Critical couplings of the well (2 − r)²e^(−r), from Birman–Schwinger traces

In the continuum in three dimensions, H = −∇² − g v(r) (ħ = 1, mass ½), with v(r) = (2 − r)²e^(−r). Bound states with ℓ = 0 appear at couplings g₁ < g₂ < …. Bound the first two from the sums Tₙ = Σⱼ gⱼ⁻ⁿ, then repeat for v multiplied by e^(−r) and for v multiplied by r.

Bounds are rounded outwards (lower ones down, upper ones up). Percentages come from the printed numbers.

At zero energy the reduced radial function obeys f″ = −g v f. Starting from f(∞) = 1, it is regular when the Jost function D(g) = f(0) vanishes. In f = Σ(−g)ⁿfₙ, with f₀ = 1, each fₙ₊₁ is v fₙ integrated twice from infinity. With D = Σ(−g)ⁿdₙ:

v f₀ = (4 − 4r + r²)e^(−r)
f₁ = (2 + r²)e^(−r)
d₁ = 2
v f₁ = (8 − 8r + 6r² − 4r³ + r⁴)e^(−2r)
f₂ = (9/8 − r/2 + 3r²/4 + r⁴/4)e^(−2r)
d₂ = 9/8 = 1.125
v f₂ = (9/2 − 13r/2 + 49r²/8 − 7r³/2 + 7r⁴/4 − r⁵ + r⁶/4)e^(−3r)
f₃ = (809/2916 − 56r/243 + 67r²/216 − 19r³/162 + 11r⁴/108 + r⁶/36)e^(−3r)
d₃ = 809/2916 ≈ 0.2774348
v f₃ = (809/729 − 1481r/729 + 7115r²/2916 − 943r³/486 + 769r⁴/648 − 85r⁵/162 + 23r⁶/108 − r⁷/9 + r⁸/36)e^(−4r)
f₄ = (912377/23887872 − 45773r/995328 + 195179r²/2985984 − 2591r³/62208 + 101r⁴/3072 − 115r⁵/10368 + 25r⁶/3456 + r⁸/576)e^(−4r)
d₄ = 912377/23887872 ≈ 0.03819415
d₅ ≈ 0.003350364, d₆ ≈ 0.0002035183

Decimals are shown rounded, and later steps use unrounded values. D is the determinant Π(1 − g/gⱼ) of a positive kernel, so T₁ = d₁, T₂ = d₁T₁ − 2d₂, and so on by Newton's identities:

T₂ = 4 − 9/4 = 7/4 = 1.75
T₃ = 7/2 − 9/4 + 809/972 = 506/243 ≈ 2.082305
T₄ = 1012/243 − 63/32 + 809/1458 − 912377/5971968 = 5171629/1990656 ≈ 2.597952
T₅ ≈ 3.279186, T₆ ≈ 4.152020

Positivity means Tₙ^(−1/n) < g₁ < Tₙ₋₁/Tₙ. By Bonferroni's inequalities, the first zero of D cut off at order n is a lower bound for odd n and an upper one for even n. A validated node count gives 0.78884153 < g₁ < 0.78884154, and brackets give each printed bound's relative error, from the middle of that interval.

n | Tₙ^(−1/n) | Tₙ₋₁/Tₙ | zero at order n
1 | 0.500 (37%) | none | 0.500 (37%)
2 | 0.755 (4.3%) | 1.143 (45%) | none
3 | 0.7831 (0.73%) | 0.841 (6.6%) | 0.770 (2.4%)
4 | 0.7876 (0.16%) | 0.802 (1.7%) | 0.7904 (0.20%)
5 | 0.78858 (0.033%) | 0.7923 (0.44%) | 0.788771 (0.0089%)
6 | 0.788781 (0.0077%) | 0.78979 (0.12%) | 0.7888441 (0.00033%)

Four traces also define a 2×2 Ritz problem, (T₁ − gT₂)(T₃ − gT₄) = (T₂ − gT₃)², or g² − 7.374970g + 5.237561 = 0. Its roots G₁ ≈ 0.79612 and G₂ ≈ 6.5788 give g₁ ≤ 0.7962, 1.8 times closer than T₃/T₄, and g₂ ≤ 6.58. Taking G₂⁻⁴ ≈ 0.000534 out of T₄ raises that trace's bound from 0.787666 to g₁ ≥ 0.787706, which removes 3.4% of its error. Taking G₁⁻² ≈ 1.5778 out of T₂ gives g₂ ≥ 2.40, which is 16% below the node count's g₂ ≈ 2.8436.

For v multiplied by e^(−r):
v f₀ = (4 − 4r + r²)e^(−2r)
f₁ = (3/8 − r/2 + r²/4)e^(−2r)
d₁ = 3/8 = 0.375
v f₁ = (3/2 − 7r/2 + 27r²/8 − 3r³/2 + r⁴/4)e^(−4r)
f₂ = (73/2048 − 23r/256 + 27r²/256 − r³/16 + r⁴/64)e^(−4r)
d₂ = 73/2048 ≈ 0.03564453
v f₂ = (73/512 − 257r/512 + 1673r²/2048 − 195r³/256 + 107r⁴/256 − r⁵/8 + r⁶/64)e^(−6r)
f₃ = (18443/11943936 − 5575r/995328 + 81r²/8192 − 871r³/82944 + 191r⁴/27648 − r⁵/384 + r⁶/2304)e^(−6r)
d₃ = 18443/11943936 ≈ 0.001544131
d₄ ≈ 0.00003834873
T₂ = 9/64 − 73/1024 = 71/1024 ≈ 0.06933594
T₃ = 213/8192 − 219/16384 + 18443/3981312 = 8593/497664 ≈ 0.01726667
T₄ = 8593/1327104 − 5183/2097152 + 18443/31850496 − 20011843/130459631616 ≈ 0.004429208
Then g² − 51.72675g + 185.9955 = 0, so 3.8763 ≤ g₁ ≤ 3.888 and, from T₂, 17.7 ≤ g₂ ≤ 47.9.

For v multiplied by r:
v f₀ = (4r − 4r² + r³)e^(−r)
f₁ = (8 + 6r + 2r² + r³)e^(−r)
d₁ = 8
v f₁ = (32r − 8r² − 8r³ + 2r⁴ − 2r⁵ + r⁶)e^(−2r)
f₂ = (179/16 + 16r + 77r²/8 + 15r³/2 + 29r⁴/8 + r⁵ + r⁶/4)e^(−2r)
d₂ = 179/16 = 11.1875
v f₂ = (179r/4 + 77r²/4 − 229r³/16 + 15r⁴/2 − 47r⁵/8 − 3r⁶ + 5r⁷/8 + r⁹/4)e^(−3r)
f₃ = (29413/4374 + 81841r/5832 + 23015r²/1944 + 39217r³/3888 + 2545r⁴/324 + 901r⁵/216 + 223r⁶/108 + 53r⁷/72 + r⁸/6 + r⁹/36)e^(−3r)
d₃ = 29413/4374 ≈ 6.724508
d₄ ≈ 2.256641
T₂ = 64 − 179/8 = 333/8 = 41.625
T₃ = 333 − 179/2 + 29413/1458 = 192218/729 ≈ 263.6735
T₄ = 1537744/729 − 59607/128 + 117652/2187 − 5175009511/573308928 ≈ 1688.478
Then g² − 3.335768g + 0.4962627 = 0, so 0.1560007 ≤ g₁ ≤ 0.156073 and, from T₂, 1.32 ≤ g₂ ≤ 3.18.

In these two cases node counts give g₁ ≈ 3.8774 and 0.1560046, and g₂ ≈ 21.341 and 1.5589, so g₂/g₁ goes from 3.60 to 5.50 and 9.99. Bargmann's 1/T₁ now falls short of g₁ by 31% and 20%, and T₂^(−1/2) by 2.1% and 0.65%.